The low levels of HeH₈⁹⁺ as a heptagonal bipyramid

Nuclei 1–7 (charge 1) are at height z = 0, 1.725 from the z axis, at azimuths 0°, 360/7°, …, 2160/7°; nucleus 8 (charge 2) is at (0,0,0.9); nucleus 9 (charge 1) is at (0,0,−0.9). They are held fixed. An electron in ℝ³, at distances r₁, …, r₉ from them, has H = −½Δ − 1/r₁ − … − 1/r₇ − 2/r₈ − 1/r₉ in atomic units. Which levels lie below −3.78125, and in what order?

Bounds are rounded outwards (lower ones down, upper ones up). Gaps come from the printed bounds.

The point group C₇v makes the sites within {1–7} equivalent. Its 5 symmetry sectors are named here by a function that belongs to each, about the centroid, (s) being the invariant one and φ the azimuth; (x,y), (xy) and (cos 3φ) are 2-fold. The second level of (s) is called 2(s). One s orbital on each of the 9 sites spans 3×(s), (x,y), (xy) and (cos 3φ), and the 27 p orbitals span 4×(s), 5×(x,y), 3×(xy), 3×(cos 3φ) and (sin 7φ).

The table gives the distances Rᵢⱼ and, from their unrounded values, the potential of the other charges Zⱼ and ⟨H⟩ (rounded up) in each nucleus's own 1s orbital.
site | to 1–7 | to 8 | to 9 | Σ Zⱼ/Rᵢⱼ | 1s energy
1 | 1.50 (×2), 2.70 (×2), 3.36 (×2) | 1.95 | 1.95 | 4.21 | −4.43
8 | 1.95 (×7) | – | 1.8 | 4.15 | −6.14
9 | 1.95 (×7) | 1.8 | – | 4.71 | −4.90

By Birman–Schwinger, the levels below −(2.75)²/2 are as many as the eigenvalues above 2.75 of Σ ZᵢPᵢₙ/n, where Zᵢ is site i's charge and Pᵢₙ projects on its shell n of Sturmians (hydrogen orbitals with exponent 2.75) in the inner product of −½Δ + 3.78125. Past shell N, replacing 1/n by 0 can only lower that count, and by 1/(N+1) only raise it. The larger count is finite once 10/(N+1) < 2.75, from N = 3 on. Interval arithmetic gives these numbers of levels in each sector, and of states in all:
N | (s) | (x,y) | (xy) | others | states | time
2 | ≥0 | ≥0 | ≥0 | ≥0 | ≥0 | 10 ms
3 | 1–9 | 0–5 | 0–4 | 0–2 | 1–31 | 50 ms
4 | 2–4 | 1–2 | 0–1 | 0–1 | 4–12 | 70 ms
6 | 3 | 1 | 0–1 | 0 | 5–7 | 0.1 s
8 | 3 | 1 | 1 | 0 | 7 | 0.3 s
So exactly 7 states, not counting spin, lie below −3.78125.

Moving the exponent from 2.75 until a count changes encloses each level E.
level | N=4 (0.2 s) | N=8 (0.5 s) | N=13 (4.9 s) | functions | last gap/(−E)
1(s) | [−6.88, −5.45] | [−6.37, −6.26] | [−6.334, −6.306] | 679 | 0.4%
2(s) | [−5.53, −3.96] | [−5.121, −5.024] | [−5.090, −5.064] | 679 | 0.5%
3(s) | [−4.61, −2.97] | [−4.254, −4.192] | [−4.237, −4.223] | 679 | 0.3%
1(x,y) | [−5.17, −3.90] | [−4.922, −4.889] | [−4.9129, −4.9064] | 1061 | 0.1%
1(xy) | [−4.54, −2.68] | [−4.064, −3.994] | [−4.048, −4.036] | 1045 | 0.3%
Of 7 pairs of levels in different sectors, these columns order 2, 7 and 7. N = 13 proves 1(s) < 2(s) < 1(x,y) < 3(s) < 1(xy).

The first excitation, to 2(s), costs between 1.21 and 1.27.

With all lengths times 2, N = 13 gives 1(s) in [−4.17, −3.99], 2(s) in [−3.068, −3.044], 1(x,y) in [−2.856, −2.842], 3(s) in [−2.720, −2.692] and 1(xy) in [−2.605, −2.577]. So these levels have the same order at both sizes.